Two-dimensional Be²⁺, odd under reflection: finding a lower bound with a short, complete proof

Electrons 1 and 2 move in the xy plane around a fixed nucleus of charge 4. Their distances from it are a and b, and from each other u, and ∇ acts on the coordinates of both. E is the lowest level with orbital angular momentum 0 whose spatial wave function is odd under y → −y. In units of 1/4 bohr and 16 hartree
  H = −∇²/2 + V, with V = −1/a − 1/b + 1/(4u).
A large variational calculation gives E ≈ −0.377185 (computed), and the continuum for this symmetry starts at −2/9 (the symmetry rules out s orbitals). The task is to prove a lower bound without a basis set.

Use Hylleraas's coordinates s = a + b, t = a − b and u. Let p = ab, and let c = (a² + b² − u²)/(2ab) be the cosine of the angle at the nucleus. So V = 1/(4u) − s/p, and the configurations are |t| ≤ u ≤ s. The Cartesian coordinates x₁, y₁, x₂, y₂ are measured from the nucleus. The lowest state is unique and has no nodes beyond those that its symmetry forces, so it is χ times a function of s, t and u that is even in t, where χ = x₁y₂ − y₁x₂. As ∇²χ = 0, ∇²(χf) = χΔf, where Δf = ∇²f + 2∇χ·∇f/χ. Then
  |∇s|² = 2, |∇t|² = 2, |∇u|² = 2, ∇s·∇t = 0, ∇s·∇u = s(1 − c)/u, ∇t·∇u = t(1 + c)/u, Δs = 3s/p, Δt = −3t/p, Δu = 6/u.

The local energy of φ = χ exp(−S) is
  W = Hφ/φ = V + ΔS/2 − |∇S|²/2.
For any state ψ of this form, integration by parts gives ⟨ψ|H − W|ψ⟩ = ∫|∇ψ − ψ∇φ/φ|²/2 ≥ 0, so E ≥ inf W (Barta's inequality). Here S must be finite inside the region. It may have cusps, but no kink across a surface, which would add a delta function to W. To be checked by hand, the proof must be short, so allow at most 40 terms in the numerator of W minus a constant, as one fraction in s, t and u. Limits are for ε → 0⁺. Proved bounds are rounded outwards.

A beam search adds simple terms to S one at a time, within that limit, with constants sized from the variational calculation. At each step it keeps up to three forms of S, judged by their gap to the computed E and the length of the numerator, and in all it tries about 130. The steps below retrace the start of the winning form, and show in hindsight that all but the last fall short of the final bound. Each new term is compared with others that are picked afterwards, from those that do clearly worse, or from the best few of those that are too long for the search.

Start with S = αs, for which
  W = 1/(4u) − α² + (3α − 2)s/(2p).
A search over simple configurations finds one that bounds inf W from above.
  At s = 1/ε + 2, t = 1/ε, u = 1/ε (electron 1 far away, in line on the same side of the nucleus), W tends to W₁ = −α² + 3α/2 − 1.
So inf W ≤ W₁ = −7/16 − (4α − 3)²/16. Whatever the coefficients, that is at most −0.437.

Some candidates for a term βf, with all the coefficients optimized (computed):
  f | terms in the numerator | best β | inf W
  u | 7 | no gain (meaning under about 1% of what is left to gain)
  t²/u | 12 | −0.018 | −0.422
  a²/(5 + a) + b²/(5 + b) | 69 | −0.13 | −0.406
  t⁴/s³ | 12 | −0.0036 | −0.430
Another candidate within the limit, ln(5 + a) + ln(5 + b), does better at this step. But the winning form has f = t²/u, for which Δf = −2t²(3 + 2c)/u³ + 4/u − 6t²/(up), so that S = αs + βt²/u and
  W = −2βt²(1 + c)/u³ − βt²/u³ + (8β + 1)/(4u) − α² + αβst²(1 − c)/u³ + (3α − 2)s/(2p) + 2β²t⁴(1 + c)/u⁴ − β²t⁴/u⁴ − 3βt²/(up) − 4β²t²/u².
A search over simple configurations finds a few that bound inf W from above.
  At s = ε, t = 0, u = ε (both at the nucleus, in line on opposite sides of the nucleus), εW tends to C₁ = 6α + 2β − 15/4, which must not be negative.
  At s = 1/ε + 4, t = 1/ε, u = 1/ε + 4 (electron 1 far away, in line on opposite sides of the nucleus), W tends to W₁ = −α² + 2αβ − 5β² + 3α/4 − 3β/2 − 1/2.
So inf W ≤ W₁ + C₁/10 = −α² + 2αβ − 5β² + 27α/20 − 13β/10 − 7/8 = −2683/6400 − (40α − 40β − 27)²/1600 − (160β − 1)²/6400. Whatever the coefficients, that is at most −0.419.

Some candidates for a term γf, with all the coefficients optimized (computed):
  f | terms in the numerator | best γ | inf W
  s² | 18 | no gain
  1/(20 + s + u) | 96 | −7.0 | −0.414
  u²/(10 + u) | 50 | −0.018 | −0.401
  u | 14 | −0.015 | −0.407
  ln(3 + u) | 30 | 0.054 | −0.419
The winning form has f = u, for which Δf = 6/u, so that S = αs + βt²/u + γu.
The winning form has one more term, ln(5 + s), which raises inf W to about −0.3867 (computed). But no short proof is found beyond this step, so stop here.
This step's optimum has α ≈ 0.637, β ≈ −0.0147 and γ ≈ −0.0147. To leave room to round the coefficients, aim for E ≥ −0.41.

Round the coefficients to fractions one at a time, optimizing the rest again. Repeat with larger denominators, and keep the shortest proof found. With S = 51s/80 − 3t²/(200u) − 3u/200,
  ∂S/∂s = 51/80
  ∂S/∂t = −3t/(100u)
  ∂S/∂u = 3t²/(200u²) − 3/200
  ΔS = 3t²(3 + 2c)/(100u³) − 3/(20u) + 153s/(80p) + 9t²/(100up)
Multiply W + 0.41 by D = 160000u⁴(s² − t²), which is positive, one part at a time:
  D(V + 0.41) = 40000s²u³ − 640000su⁴ − 40000t²u³ + 65600s²u⁴ − 65600t²u⁴
  DΔS/2 = 12000s²t²u − 12000s²u³ + 612000su⁴ − 2400t⁴u + 31200t²u³
  D|∇S|²/2 = 65025u⁴(s² − t²) − 3060su(u² − t²)² + 144t²u²(s² − t²) + 144t²(s² − u²)(u² − t²) + 36(s² − t²)(u² − t²)²
    = −108s²t⁴ + 216s²t²u² + 65061s²u⁴ − 3060st⁴u + 6120st²u³ − 3060su⁵ − 36t⁶ + 72t⁴u² − 65205t²u⁴
  N = D(W + 0.41) = 12000s²t²u + 28000s²u³ − 28000su⁴ − 2400t⁴u − 8800t²u³ + 108s²t⁴ − 216s²t²u² + 539s²u⁴ + 3060st⁴u − 6120st²u³ + 3060su⁵ + 36t⁶ − 72t⁴u² − 395t²u⁴
Take out squares, and factors that can't be negative in any configuration:
  N = 28000su³(s − u) + 36(3s² + 85su + t²)(u² − t²)² + 8800t²u(s² − u²) + u(2400t² + 431u³)(s² − t²) + 800s²t²u
In the final forms, every term is a product of squares and of factors that are nonnegative in the allowed ranges, so W ≥ −0.41 everywhere, and E ≥ −0.41.